Where are the electrons of Md³¹⁺?

The mendelevium ion Md³¹⁺ has 70 electrons and a fixed nucleus, with H = Σᵢ(−½∇ᵢ² − 101/rᵢ) + W (continuum, nonrelativistic, atomic units), where W sums 1/rᵢⱼ over 2415 pairs. Let n count the electrons within R of the nucleus. Bound ⟨n⟩ in an exact ground state, of energy E, for R = 0.02, 0.067, 0.17, 0.49 and 0.86 bohr.

Bounds are rounded outwards (lower ones down, upper ones up). The gap and percentages come from the printed numbers.

The Hartree–Fock determinant [Xe] 4f¹⁴ 5d² ³F gives E ≤ −31620. So for any number t, a lower bound L on H + tn gives, in the ground state, t⟨n⟩ ≥ L − E ≥ L + 31620. Smearing the 70 electrons to Gaussians of width s lowers their repulsion, and their difference from a screening charge (charges q shaped like exp(−r²/a²)) has a positive Coulomb energy. Dropping that square gives Onsager's inequality W ≥ Σᵢu(rᵢ) − D, with u(r) = maxₛ[Σq erf(r/√(a² + s²))/r − 1/(√(2π)s)] and D = ΣΣqq′/√(π(a² + a′²)). That leaves independent electrons, whose lowest levels we add up. At t = 0, (q, a) = (3.1, 0.019), (12.3, 0.066), (30.5, 0.19), (23.8, 0.42) gives D ≤ 9649.15 (the unrounded sum of self-energies near 202, 914, 1953, 538 and cross terms near 626, 559, 198, 2105, 777, 1777). At a few radii, with one term for each Gaussian and the smeared electron's self-energy last, adding the terms as rounded:

r | best s | u(r) | screened charge 101 − ru
0.01 | 0.011 | 149 + 206 + 181 + 64 − 36 = 564 | 95.4
0.02 | 0.013 | 121 + 200 + 180 + 64 − 31 = 534 | 90.3
0.05 | 0.022 | 61.1 + 169.9 + 175.9 + 63.6 − 18.1 = 452.4 | 78.4
0.1 | 0.035 | 31.0 + 115.8 + 163.4 + 62.5 − 11.4 = 361.3 | 64.9
0.2 | 0.059 | 15.5 + 61.4 + 128.8 + 58.9 − 6.8 = 257.8 | 49.4
0.5 | 0.15 | 6.20 + 24.60 + 60.79 + 42.23 − 2.66 = 131.16 | 35.4
1 | 0.37 | 3.10 + 12.30 + 30.48 + 23.53 − 1.08 = 68.33 | 32.7

Lower bounds on the filled levels of −½∇² − 101/r + u are 1s² −4552.35, 2s² −840.11, 2p⁶ −818.71, 3s² −246.16, 3p⁶ −235.04, 3d¹⁰ −213.68, 4s² −90.53, 4p⁶ −85.08, 4d¹⁰ −74.72, 4f¹⁴ −60.25, 5s² −43.25, 5p⁶ −40.77, 5d² −36.21, so E ≥ −22422.32 − 9649.15 ≥ −32072. That gap, 452 or 1.4% of the upper bound's size, gets divided by t, so t can't be small, while a large t distorts the atom.

The term tn is a barrier of radius R for t > 0, which bounds the count from below, and a well for t < 0, which bounds it from above. The screening is refitted each time. The table has the best t tried from a round series, and, if that gives information, a smaller and a larger one.

R | t | L | count
0.02 | 1000 | −30126 | ≥ 1.4
0.02 | 2000 | −28371 | ≥ 1.6
0.02 | 5000 | −24524 | ≥ 1.4
0.02 | −1000 | −34228 | ≤ 2.7
0.02 | −2000 | −36635 | ≤ 2.6
0.02 | −5000 | −46147 | ≤ 3.0
0.067 | 200 | −30138 | ≥ 7.4
0.067 | 500 | −27578 | ≥ 8.0
0.067 | 1000 | −24489 | ≥ 7.1
0.067 | −150 | −33650 | ≤ 13.6
0.067 | −300 | −35351 | ≤ 12.5
0.067 | −700 | −40612 | ≤ 12.9
0.17 | 70 | −30195 | ≥ 20.3
0.17 | 150 | −28251 | ≥ 22.4
0.17 | 300 | −25440 | ≥ 20.6
0.17 | −70 | −34125 | ≤ 35.8
0.17 | −150 | −36751 | ≤ 34.3
0.17 | −300 | −42493 | ≤ 36.3
0.49 | 20 | −30881 | ≥ 36.9
0.49 | 50 | −29226 | ≥ 47.8
0.49 | 100 | −27105 | ≥ 45.1
0.49 | −100 | −38592 | ≤ 69.8
0.49 | −200 | −45527 | ≤ 69.6
0.49 | −500 | −66459 | ≤ 69.7
0.86 | 20 | −30718 | ≥ 45.1
0.86 | 50 | −28877 | ≥ 54.8
0.86 | 100 | −26401 | ≥ 52.1
0.86 | −1000 | −102040 | ≤ 70.5 (no information)

For the barrier of height 50 and radius 0.49, (q, a) = (2.9, 0.018), (11, 0.062), (22.4, 0.16), (33.5, 0.5) gives D ≤ 8401.89 and, per electron, the lower bounds 1s² −4529.52, 2s² −818.14, 2p⁶ −796.89, 3s² −221.00, 3p⁶ −210.25, 3d¹⁰ −189.86, 4s² −60.08, 4p⁶ −55.10, 4d¹⁰ −45.83, 5s² −39.37, 5p⁶ −36.95, 4f¹⁴ −33.62, 5d² −32.33, so H + tn ≥ −20823.60 − 8401.89 ≥ −29226. Hence ⟨n⟩ ≥ (−29226 + 31620)/50 ≥ 47.8. Keeping the screening of t = 0 would give only 44.1.

For the well of depth 200 and radius 0.49, (q, a) = (1.5, 0.014), (4.4, 0.036), (12.7, 0.084), (51.4, 0.25) gives D ≤ 10546.51 and, per electron, the lower bounds 1s² −4736.94, 2s² −1024.42, 2p⁶ −1003.11, 3s² −430.46, 3p⁶ −419.29, 3d¹⁰ −397.86, 4s² −275.34, 4p⁶ −269.83, 4d¹⁰ −259.41, 4f¹⁴ −244.85, 5g¹⁰ −189.18, so H + tn ≥ −34980.10 − 10546.51 ≥ −45527. Hence ⟨n⟩ ≤ (−45527 + 31620)/(−200) ≤ 69.6. Keeping the screening of t = 0 would give only 69.8.

Taking the best rows, and that the count lies between 0 and 70:

R | subshells with ⟨r⟩ < R | determinant's count | certified count | enclosed charge 101 − ⟨n⟩
0.02 | 1s | 2.0 | 1.6 to 2.6 | 98.4 to 99.4
0.067 | 1s 2s 2p | 10.0 | 8.0 to 12.5 | 88.5 to 93.0
0.17 | 1s 2s 2p 3s 3p 3d | 27.7 | 22.4 to 34.3 | 66.7 to 78.6
0.49 | 1s 2s 2p 3s 3p 3d 4s 4p 4d 4f | 60.2 | 47.8 to 69.6 | 31.4 to 53.2
0.86 | 1s 2s 2p 3s 3p 3d 4s 4p 4d 4f 5s 5p 5d | 69.0 | 54.8 to 70.0 | 31.0 to 46.2

The intervals span 50%, 45%, 43%, 36% and 22% of the determinant's counts. On average at most 15.2 electrons lie beyond 0.86 bohr.